A sum of squares for free fermions on a triangle with three tails

The c are fermion operators, and n = c†c. There are N particles. Enclose the lowest eigenvalue E₀ of
  (a) H = 3n₄ + 3n₅ + 3n₆ − (2c†₁c₂ + 2c†₁c₃ + 2c†₁c₄ + 2c†₂c₃ + 2c†₂c₅ + 2c†₃c₆ + h.c.); N = 3
  (b) H = −(c†₁c₂ + c†₁c₃ − 2c†₁c₄ + c†₂c₃ − 2c†₂c₅ − 2c†₃c₆ + h.c.); N = 2

Bounds are rounded outwards (lower ones down, upper ones up). Unless stated otherwise, percentages come from the rounded numbers as printed.

(a) The aim is to write the energy as a constant plus squares A†A, whose means cannot be negative. H is unchanged by complex conjugation and the site permutations (1 2 3)(4 5 6) and (1 2)(4 5). Average the ground state over the group that these generate, and write ≃ between operators that then have equal means. Then H ≃ 9n₄ − 12c†₁c₂ − 12c†₁c₄. Take
  A₁ = c₁ − c₂ − c₄ + c₅
    A₁†A₁ = n₁ + n₂ + n₄ + n₅ − (c†₁c₂ + c†₁c₄ − c†₁c₅ − c†₂c₄ + c†₂c₅ + c†₄c₅ + h.c.) ≃ 2n₁ + 2n₄ − 2c†₁c₂ − 4c†₁c₄ + 4c†₁c₅ − 2c†₄c₅
  A₂ = 9c†₁ + 11c†₂ + 3c†₄ + 5c†₅ − 3c†₆
    A₂†A₂ = 245 − 81n₁ − 121n₂ − 9n₄ − 25n₅ − 9n₆ − (99c†₁c₂ + 27c†₁c₄ + 45c†₁c₅ − 27c†₁c₆ + 33c†₂c₄ + 55c†₂c₅ − 33c†₂c₆ + 15c†₄c₅ − 9c†₄c₆ − 15c†₅c₆ + h.c.) ≃ 245 − 202n₁ − 43n₄ − 198c†₁c₂ − 164c†₁c₄ − 36c†₁c₅ + 18c†₄c₅
  (Σn − 3) ≃ −3 + 3n₁ + 3n₄, whose mean is 0
Let W = 9A₁†A₁ + A₂†A₂ + 62(Σn − 3), and compare it with the energy term by term:
operator | coefficient in W | in 18H
c†₁c₂ | 9·(−2) − 198 = −216 | −216
c†₁c₄ | 9·(−4) − 164 = −200 | −216
n₄ | 9·2 − 43 + 62·3 = 161 | 162
n₁ | 9·2 − 202 + 62·3 = 2 | 0
c†₁c₅ | 9·4 − 36 = 0 | 0
c†₄c₅ | 9·(−2) + 18 = 0 | 0
1 | 245 + 62·(−3) = 59 | 0
So 18H ≃ W − 59 − 2n₁ + n₄ − 16c†₁c₄. As ⟨W⟩ ≥ 0 and products of n's have means in [0, 1] and the other terms in [−½, ½], E₀ ≥ (−59 − 2 − 8)/18 = −23/6 ≥ −3.8334.

For an upper bound, take the product (unnormalized; a ket lists its sites' occupations, and its own creation operators stand in the order of those sites):
  2|10⟩ + |01⟩ on sites 1 and 4, with ⟨c†₁c₄⟩ = 2/5, ⟨n₄⟩ = 1/5
  7|1100⟩ − 2|1010⟩ + 4|1001⟩ − 4|0110⟩ + 2|0101⟩ + 2|0011⟩ on sites 2, 3, 5 and 6, with ⟨c†₂c₃⟩ = 16/93, ⟨c†₂c₅⟩ = ⟨c†₃c₆⟩ = 12/31, ⟨n₅⟩ = ⟨n₆⟩ = 8/31
The blocks are created one after another. Between two of them, hopping has mean 0, and densities are independent. This gives −4·(2/5) − 4·(16/93) − 8·(12/31) = −2504/465 from the hopping and 3·(1/5) + 6·(8/31) = 333/155 from the site terms. So ⟨H⟩ = −301/93 ≤ −3.2365.

Hence −3.8334 ≤ E₀ ≤ −3.2365, a gap of 11% of the energy that the trial state gains by hopping (5.385). Numerically (uncertified) E₀ ≈ −3.6542, so the upper bound has 70% of the slack. Of the unrounded lower bound's slack in the ground state, in shares rounded to add up, the squares in turn hold 17%, 11%, and the leftover terms 72%.

(b) Average as before. Then H ≃ −6c†₁c₂ + 12c†₁c₄. Take
  A₁ = 11c₁ − 4c₃ + 11c₄ + c₅
    A₁†A₁ = 121n₁ + 16n₃ + 121n₄ + n₅ − (44c†₁c₃ − 121c†₁c₄ − 11c†₁c₅ + 44c†₃c₄ + 4c†₃c₅ − 11c†₄c₅ + h.c.) ≃ 137n₁ + 122n₄ − 88c†₁c₂ + 242c†₁c₄ − 74c†₁c₅ + 22c†₄c₅
  A₂ = 3c†₁ + 3c†₂ + 3c†₃ − 2c†₄ − 2c†₅ − 2c†₆
    A₂†A₂ = 39 − 9n₁ − 9n₂ − 9n₃ − 4n₄ − 4n₅ − 4n₆ − (9c†₁c₂ + 9c†₁c₃ − 6c†₁c₄ − 6c†₁c₅ − 6c†₁c₆ + 9c†₂c₃ − 6c†₂c₄ − 6c†₂c₅ − 6c†₂c₆ − 6c†₃c₄ − 6c†₃c₅ − 6c†₃c₆ + 4c†₄c₅ + 4c†₄c₆ + 4c†₅c₆ + h.c.) ≃ 39 − 27n₁ − 12n₄ − 54c†₁c₂ + 36c†₁c₄ + 72c†₁c₅ − 24c†₄c₅
  (Σn − 2) ≃ −2 + 3n₁ + 3n₄, whose mean is 0
Let W = A₁†A₁ + A₂†A₂ − 37(Σn − 2):
operator | in W | in 24H
c†₁c₂ | −88 − 54 = −142 | −144
c†₁c₄ | 242 + 36 = 278 | 288
n₁ | 137 − 27 − 37·3 = −1 | 0
c†₁c₅ | −74 + 72 = −2 | 0
n₄ | 122 − 12 − 37·3 = −1 | 0
c†₄c₅ | 22 − 24 = −2 | 0
1 | 39 − 37·(−2) = 113 | 0
So 24H ≃ W − 113 + n₁ + n₄ − 2c†₁c₂ + 10c†₁c₄ + 2c†₁c₅ + 2c†₄c₅. Thus E₀ ≥ (−113 − 1 − 5 − 1 − 1)/24 = −121/24 ≥ −5.0417.

For an upper bound, fill the orthogonal orbitals (−2, 2, 0, 3, −3, 0) and (3, 3, 3, −2, −2, −2). Then γᵢⱼ = ⟨c†ᵢcⱼ⟩ is the sum of vᵢvⱼ/|v|² over the orbitals v, so γ₁₁ = γ₂₂ = 5/13, γ₃₃ = γ₁₃ = γ₂₃ = 3/13, γ₄₄ = γ₅₅ = 35/78, γ₆₆ = 4/39, γ₁₂ = 1/13, γ₁₄ = γ₂₅ = −5/13, γ₃₆ = −2/13. This gives −2·(1/13) − 4·(3/13) + 8·(−5/13) + 4·(−2/13) = −62/13 from the hopping. So ⟨H⟩ = −62/13 ≤ −4.7692.

Hence −5.0417 ≤ E₀ ≤ −4.7692, a gap of 5.7% of the energy that the trial state gains by hopping (4.769). Numerically E₀ ≈ −4.7976, so the lower bound has 90% of the slack. The squares hold 13%, 1%, and the leftover terms 86%.